Pairing of 27 active spin-½ fermions in an evenly spaced ladder of 10-fold levels: quasi-spin bounds

The model keeps five levels at ε = 0, 1, 2, 3, 4 (in model units), with room for 5, 5, 5, 5, 5 time-reversed pairs. Of the 27 spin-½ fermions, one in level 3 stays unpaired (seniority 1), and its fixed energy 2 is left out. With p_j pairs in level j, and S₊ = Σ S_j₊ creating a pair in any state,
H = 2 p₂ + 4 p₃ + 6 p₄ + 8 p₅ − G S₊S₋, G = 0.15.
Bound the lowest energy E in this sector.

Bounds are rounded outwards (lower ones down, upper ones up), and the terms that go into them to the safe side. Gaps come from the printed numbers, unless stated otherwise.

Blocking leaves Ω = 5, 5, 4, 5, 5 places for 13 pairs. The levels are quasi-spins 5/2, 5/2, 2, 5/2, 5/2, with S_j₊S_j₋ = p_j(Ω_j − p_j + 1). The Fermi sea p = (5, 5, 3, 0, 0) gives E ≤ 22 − 0.15·(5·1 + 5·1 + 3·2) = 19.6. The total quasi-spin is ≤ 12, so its Casimir gives S₊S₋ ≤ 13·12 = 156 and E ≥ 22 − 0.15·156 = −1.4. The state φ that attains 156 fills each level to 13/24, and has energy (13/24)·96 − 23.4 ≤ 28.60.

Schur complement. The state φ draws 13 of 24 places without replacement, so its energy variance is (13·11/23)·[584/24 − (96/24)²] ≤ 51.812. Orthogonal to φ the quasi-spin is ≤ 11, so S₊S₋ ≤ 12·11 and H ≥ 22 − 0.15·132 = 2.2. The lower root of (28.6 − E)(2.2 − E) = 51.812 gives E ≥ 0.36.

Pair vibrations (RPA). Close the lowest three levels, with 14 pairs and energy 26. Let b = S_j₋/√Ω_j above and S_j₊/√Ω_j below. Then b†b is at most the number of excitations and [b, b†] ≤ 1, so Bogoliubov's sum of squares for true bosons, if stable, still bounds H from below. Give the bosons the coupling 0.074, and bound the other 0.076 of G by the Casimir. The modes solve
5/z + 5/(z − 2) + 4/(z − 4) + 5/(6 − z) + 5/(8 − z) = 1/0.074.
At z = 4.815 the left side is at most 1.0385 + 1.7762 + 4.9080 + 4.2195 + 1.5699 < 1/0.074, so this chemical potential is stable, and the roots below that are ≤ 0.312, 2.428 and 4.815. Their shifts from the closed levels give the zero-point energy, and the missing pair counts at the chemical potential, so E ≥ 26 − 4.815 − (0.312 − 0) − (2.428 − 2) − (4.815 − 4) − 0.076·156 ≥ 7.77.

Two-level pieces. Write H as a sum of four pieces, each with one step of the spectrum and a share of G, so that E is at least the sum of their minima. With q pairs above level k, a piece is tridiagonal in q, for two quasi-spins that Perron–Frobenius makes maximal.
k | piece | quasi-spins | q | lowest ≥
1 | 2 q − 0.0015 S₊S₋ | 5/2, 19/2 | 8 to 13 | 15.847
2 | 2 q − 0.06 S₊S₋ | 5, 7 | 3 to 13 | 1.874
3 | 2 q − 0.069 S₊S₋ | 7, 5 | 0 to 10 | −3.623
4 | 2 q − 0.0195 S₊S₋ | 19/2, 5/2 | 0 to 5 | −1.870
Piece 1 has diagonal (15.8485, 17.8395, 19.8365, 21.8395, 23.8485, 25.8635) and off-diagonal −0.0015·(√495, √800, √891, √768, √455). Shifted by −15.847, its pivots are 0.00150, 1.25, 3.99, 5.99, 8.00, 10 > 0.
Piece 4 has diagonal (−1.7745, 0.0305, 1.9135, 3.8745, 5.9135, 8.0305) and off-diagonal −0.0195·(√455, √768, √891, √800, √495). Shifted by 1.870, its pivots are 0.0955, 0.0888, 0.496, 5.06, 7.72, 9.9 > 0.
Summing all four, E ≥ 12.22.

Barta. No off-diagonal element of H is positive, so E is at least the least local energy Hψ/ψ of any ψ > 0. With the amplitude Π x_j^p_j on each placement of the 13 pairs, Hψ/ψ = Σ 2ε_j p_j − G[13 + (Σ p_j/x_j)(Σ (Ω_j − p_j) x_j)]. For x = 1, 0.83, 0.56, 0.26, 0.23, the five lowest of the 655 fillings p and the highest are
(0, 0, 3, 5, 5): 82 − 0.15·(13 + 46.328·9.71) ≥ 12.57
(5, 5, 3, 0, 0): 22 − 0.15·(13 + 16.382·3.01) ≥ 12.65
(3, 0, 0, 5, 5): 70 − 0.15·(13 + 43.97·8.39) ≥ 12.71
(1, 0, 2, 5, 5): 78 − 0.15·(13 + 45.542·9.27) ≥ 12.72
(2, 0, 1, 5, 5): 74 − 0.15·(13 + 44.756·8.83) ≥ 12.77
(0, 5, 4, 0, 4): 58 − 0.15·(13 + 30.559·6.53) ≥ 26.11
So E ≥ 12.57.

The projected BCS state (S₁₊ + 0.65 S₂₊ + 0.34 S₃₊ + 0.16 S₄₊ + 0.096 S₅₊)¹³|blocked⟩/13! has a squared norm of about 0.00130, the t¹³ coefficient of (1 + t)⁵ (1 + 0.4225 t)⁵ (1 + 0.1156 t)⁴ (1 + 0.0256 t)⁵ (1 + 0.009216 t)⁵. It has ⟨p⟩ ≈ 4.68, 4.29, 2.41, 1.15, 0.470 and, from unrounded values, Σ 2ε_j⟨p_j⟩ ≤ 28.8952 and ⟨S₊S₋⟩ ≥ 87.6982, so E ≤ 28.8952 − 0.15·87.6982 ≤ 15.741. Barta's least and greatest local energies Hψ/ψ for a converged ψ > 0 (655 components, 30 ms) give 15.696 ≤ E ≤ 15.697, with ⟨p⟩ ≈ 4.68, 4.29, 2.42, 1.14, 0.462. That upper bound is a gain of 3.903 on the sea, of which this projected state misses 1.1%.

The column G = 0.15 gives the gap from each lower bound above to 15.697, as a share of that gain. The other two use their own gains, and retuned, unrounded bounds.
method | G = 0.0375 | G = 0.15 | G = 0.6 | time
Casimir | 5214% | 438% | 46% | <1 ms
Schur | 6007% | 393% | 26% | <1 ms
bosons | 98% | 203% | 30% | 0.1 s
two-level pieces | 586% | 89% | 3.3% | 80 ms
Barta | 499% | 80% | 3.4% | 30 ms